Ground-state bootstrap of coupled anharmonic modes

On the whole of ℝ², with ħ = 1, H = p_x² + 0.5p_y² + V and
  V = 0.5x² + x⁴ − 2y² + y⁴ + 2x²y − 2xy.
Bound the ground energy E₀ on both sides.

Bounds, including derived ones, are rounded outwards (lower ones down, upper ones up). Widths, growth factors and percentages come from the printed numbers, and keep two significant digits.

The partial derivatives of V are
  V_x = 4x³ + 4xy + x − 2y
  V_y = 4y³ + 2x² − 2x − 4y
Stationarity, ⟨[H, O]⟩ = 0, gives
  O = xp_x: ⟨p_x²⟩ = 2⟨x⁴⟩ + 2⟨x²y⟩ + 0.5⟨x²⟩ − ⟨xy⟩
  O = yp_y: ⟨p_y²⟩ = 4⟨y⁴⟩ + 2⟨x²y⟩ − 2⟨xy⟩ − 4⟨y²⟩
  O = p_x: 4⟨x³⟩ + 4⟨xy⟩ + ⟨x⟩ − 2⟨y⟩ = 0
  O = p_y: 4⟨y³⟩ + 2⟨x²⟩ − 2⟨x⟩ − 4⟨y⟩ = 0
So E₀ = ⟨ε⟩, with ε = 3x⁴ + 3y⁴ + 5x²y + x² − 4xy − 4y².

Every state has ⟨O†O⟩ ≥ 0, and the ground state also has ⟨O†[H, O]⟩ ≥ 0, as O cannot lower its energy. For O = ∂_x + W, with a polynomial W, these are ⟨P⟩ ≥ 0 and ⟨N⟩ ≥ 0, where
  P = 0.5xV_x + W² − W_x, N = ½V_xx − 2WV_x + W_x² + 0.5W_y², and likewise in the other variables, with their own ⟨p²⟩ from above as the first term of P.

From below:
  O = ∂_x + 0.5 + 1.2x − 0.8y − 0.3x² + 0.3xy − 0.2y²: P₁ = 2.09x⁴ − 0.18x³y + 0.21x²y² − 0.12xy³ + 0.04y⁴ − 0.72x³ + 3.2x²y − 0.96xy² + 0.32y³ + 1.64x² − 2.62xy + 0.44y² + 1.8x − 1.1y − 0.95
  O = ∂_y + 1.2 − 0.4x + 0.4y + 0.6x² − 1.2y²: P₂ = 0.36x⁴ − 1.44x²y² + 5.44y⁴ − 0.48x³ + 2.48x²y + 0.96xy² − 0.96y³ + 1.6x² − 2.32xy − 6.72y² − 0.96x + 3.36y + 1.04
  ε − P₁ − 0.5P₂ = 0.73x⁴ + 0.18x³y + 0.51x²y² + 0.12xy³ + 0.24y⁴ + 0.96x³ + 0.56x²y + 0.48xy² + 0.16y³ − 1.44x² − 0.22xy − 1.08y² − 1.32x − 0.58y + 0.43
This equals −1.44 + vᵀGv, where the positive pivots of G's Gaussian elimination show that it is a sum of squares:
  v = (y², xy, x², y, x, 1), G = [0.24, 0.06, 0.215, 0.08, 0.185, −0.59; 0.06, 0.08, 0.09, 0.055, 0.101, −0.208; 0.215, 0.09, 0.73, 0.179, 0.48, −0.934; 0.08, 0.055, 0.179, 0.1, 0.098, −0.29; 0.185, 0.101, 0.48, 0.098, 0.428, −0.66; −0.59, −0.208, −0.934, −0.29, −0.66, 1.87], pivots ≈ 0.24, 0.065, 0.52, 0.040, 0.040, 0.029
Hence E₀ ≥ −1.44.

From above:
  O = ∂_x + 2.1x − 0.2y: N₃ = −16.8x⁴ + 1.6x³y − 16.8x²y + 1.6xy² + 1.8x² + 8.8xy − 0.8y² + 2y + 4.93
  O = ∂_y − 0.2x + 2.4y: N₄ = 1.6xy³ − 19.2y⁴ + 0.8x³ − 9.6x²y − 0.8x² + 8xy + 25.2y² + 0.92
  −ε − 0.251N₃ − 0.164N₄ + 0.032V_x + 0.027V_y = 1.2168x⁴ − 0.4016x³y − 0.2624xy³ + 0.1488y⁴ − 0.0032x³ + 0.7912x²y − 0.4016xy² + 0.108y³ − 1.2666x² + 0.6072xy + 0.068y² − 0.022x − 0.674y − 1.38831
This equals −2 + vᵀGv:
  v = (y², xy, x², y, x, 1), G = [0.1488, −0.1312, −0.12, 0.054, −0.002, −0.084; −0.1312, 0.24, −0.2008, −0.1988, −0.009, 0.29; −0.12, −0.2008, 1.2168, 0.4046, −0.0016, −0.65; 0.054, −0.1988, 0.4046, 0.236, 0.0136, −0.337; −0.002, −0.009, −0.0016, 0.0136, 0.0334, −0.011; −0.084, 0.29, −0.65, −0.337, −0.011, 0.61169], pivots ≈ 0.15, 0.12, 0.36, 0.017, 0.027, 0.092
Hence E₀ ≤ 2.

Give weight 1 to x and y and weight 2 to each momentum. Both conditions, for all O up to a total weight, and stationarity, for products of two such O, form a semidefinite program in the moments. Its least and greatest ⟨H⟩ bound E₀, and its duals are checked exactly. The width between the bounds is relative to the zero-point energy, E₀ − min V ≈ 4.43.

constraints | free moments | lower | upper | width | seconds
⟨V⟩ with position moments only | 14 | −4.7602 | none | — | 0.01
weight 2, without ⟨O†[H, O]⟩ ≥ 0 | 11 | −1.24 | none | — | 0.02
weight 2 (8 operators) | 17 | −1.24 | 1.75 | 0.67 | 0.04
weight 3 (16 operators) | 35 | −0.374 | 1.12 | 0.34 | 0.1
weight 4 (30 operators) | 52 | −0.33093 | −0.243 | 0.020 | 0.5
weight 5 (50 operators) | 85 | −0.3301116 | −0.32975 | 8.2×10⁻⁵ | 3
weight 6 (80 operators) | 115 | −0.33010320 | −0.33010236 | 1.9×10⁻⁷ | 13

Trial states give E₀ ≤ −0.16 (Hartree product) and E₀ ≤ −0.33010311 (44 oscillator states a variable). The bootstrap's upper bound passes the first at weight 4.

With constraints left out at weight 5, each bound's distance from the opposite end of the best interval, [−0.33010320, −0.33010311], grows by the factor in brackets:

restriction | lower | upper
momenta appear in no product | −0.3400 (×1200) | 1.49 (×5200)
no O above weight 2 mixes variables | −0.33100 (×110) | −0.245 (×240)
⟨O†O⟩ only without momenta | −0.33049 (×46) | −0.300 (×85)
⟨O†[H, O]⟩ ≥ 0 only to weight 4, stationarity kept | −0.33093 (×97) | −0.243 (×250)
⟨O†O⟩ only to weight 4 | −0.33041 (×36) | −0.3205 (×27)

The same constraints bound other means. The further columns are uncertified.

mean of | certified at weight 5 | a loose optimum at weight 2, without ⟨O†[H, O]⟩ ≥ 0 | Hartree product state
x | [−0.89525, −0.89485] | −0.34 | −0.93
y | [−1.16934, −1.16882] | −0.24 | −1.21
x² | [1.12138, 1.12180] | 1.00 | 1.14
y² | [1.54362, 1.54434] | 1.53 | 1.59
xy | [1.12289, 1.12346] | 0.94 | 1.12
x⁴ | [2.1949, 2.1960] | 1.48 | 2.16
p_x² | [0.97911, 0.97938] | 0.71 | 1.02

The covariance of x and y is in [0.0760, 0.0776], so they are correlated. A Gaussian with variances 0.22 and 0.13, centred at (−0.96, −1.2), gives E₀ ≤ −0.056, above the best upper bound by 6.2% of the zero-point energy. The harmonic approximation min V + ½Σω, with min V ≈ −4.760 and ω ≈ 3.83, 6.17, gives 0.24, which is provably too high.